24 + 6 unequal charges on the sphere S² with the logarithmic repulsion −ln r

30 classical particles lie on the unit sphere in ℝ³: 24 of kind A with charge q = 1 and 6 of kind B with charge q = 10. A pair at chord distance r has the energy qq′ times −ln r. Enclose the lowest total energy E₀.

Bounds are rounded outwards (lower ones down, upper ones up). Unless stated otherwise, gaps come from the printed bounds, and shares of the gap are rounded so that they add up.

With t = x·y = 1 − r²/2, two unit charges have f(t) = −½ ln(2 − 2t). The zonal polynomials of S² are P₁ = t, P₂ = (3t² − 1)/2, P₃ = (5t³ − 3t)/2, P₄ = (35t⁴ − 30t² + 3)/8, … By the addition theorem, Σ_ij z_i z_j P_k(t_ij) ≥ 0 for any weights z.

First take z = q. Then any h = Σ c_k P_k ≤ f with c₁, c₂, … ≥ 0 gives E₀ ≥ [7056c₀ − 624h(1)]/2, as Σq = 84 and Σq² = 624. That is the Delsarte–Yudin problem for M = 147/13 ≈ 11.308 equal particles. If their low multipoles vanished, a particle's partners would have Σ t^j = M⟨t^j⟩ − 1, with the uniform average ⟨t^j⟩, that is −1, 2.7692, −1, 1.2615, −1, … The best h of degree m touches f at the nodes t of their Gauss or Radau rule, with weights w, and proves 312 Σ w f. The table uses the unrounded t and w.
m | t (w) | f(t) | lower bound
1 | −0.097 (10.31) | −0.3929 | −1264
2 | −1 (2.49), 0.190 (7.82) | −0.6931, −0.2412 | −1126.3
3 | −0.648 (4.75), 0.374 (5.56) | −0.5962, −0.1125 | −1079.0
4 | −1 (0.88), −0.474 (4.58), 0.422 (4.85) | −0.6931, −0.5406, −0.07258 | −1071.8

A single h touches f at the same t for all pairs, whatever their charges. Instead give pairs of the kinds a and b their own h_ab = c_ab + Σ G_k[a, b] P_k ≤ f. If the matrices G_k are positive semidefinite, each multipole term T_k = ½ Σ_ij q_i q_j G_k[a_i, a_j] P_k(t_ij) is nonnegative, and E is a constant plus Σ_pairs qq′(f − h_ab) + Σ T_k. A certificate of degree 4, checked in interval arithmetic, is
h_AA = −0.23375 + 0.6862 P₁ + 0.32 P₂ + 0.1855 P₃ + 0.0923 P₄
h_AB = −0.23715 + 0.6316 P₁ + 0.245 P₂ + 0.0939 P₃ + 0.0245 P₄
h_BB = −0.25619 + 0.5814 P₁ + 0.1876 P₂ + 0.0503 P₃ + 0.0066 P₄
The G_k pass an exact positivity test, with determinants 3.8×10⁻⁵, 7.0×10⁻⁶, 0.00051, 8.9×10⁻⁶. The constant is qq′c_ab for each pair, less ½q² Σ_k G_k[a, a] for each particle:
E₀ ≥ 276 × (−0.23375) + 1440 × (−0.23715) + 1500 × (−0.25619) − 12 × 1.284 − 300 × 0.8259 = −1053.474.

Semidefinite programs give the best certificates. The middle columns are the dual optimum's nearest shell with at least 0.05 partners, as t (partners), and are uncertified.
degree | A around A | A around B | B around B | lower bound | seconds
1 | 0.066 (23) | −0.047 (24) | −0.175 (5) | −1260 | 0.08
2 | 0.42 (19.43) | 0.258 (17.14) | 0.062 (4.02) | −1118.8 | 0.1
4 | 0.77 (11.46) | 0.49 (9.93) | 0.197 (3.21) | −1053.2 | 0.2
6 | 0.848 (7.56) | 0.539 (9.2) | 0.189 (3.14) | −1044.94 | 0.3
9 | 0.898 (4.97) | 0.602 (6.56) | 0.196 (3.17) | −1039.79 | 0.5
15 | 0.915 (3.03) | 0.629 (6.96) | 0.198 (2.4) | −1038.733 | 0.8
24 | 0.915 (2.99) | 0.629 (7.09) | 0.2 (2.31) | −1038.730 | 1.7

The best of 800 numerical descents (point group C2v) has its nearest pairs in these ranges (up to four in a row).
pairs | t (partners) | energy of all such pairs
A around A | 0.94 to 0.85 (2.5), 0.76 to 0.68 (2), 0.58 (0.42), 0.45 to 0.35 (2.42) | −58.9446
A around B | 0.66 to 0.57 (8), 0.46 (0.67), 0.37 to 0.34 (1.67), 0.28 (0.67) | −365.9318
B around B | 0.19 to 0.17 (1.67), 0.11 (0.33), −0.15 to −0.18 (2), −0.89 (0.33) | −613.6343
So −1038.730 ≤ E₀ ≤ −1038.510. Relative to the correlation energy (the 417.3 saved over random positions), the gap is 8.0% with a single h of degree 4, and with matrices 53% at degree 1, 19% at 2, 3.5% at 4, 1.5% at 6, 0.31% at 9, 0.053% at 15 and 0.053% at 24.

From unrounded values, the last gap comes from f − h on AB pairs (27%), f − h on AA pairs (12%), T₁₄ (8%), T₇ (8%) and other terms, each no larger (45% in all). In the degree-24 certificate, the top eigenvectors of G₁, G₂, …, times the charges, weight a B 8.92, 6.96, 4.51, 2.01, −0.08, −1.43, −1.88, −1.49 times as much as an A, against the charge ratio 10.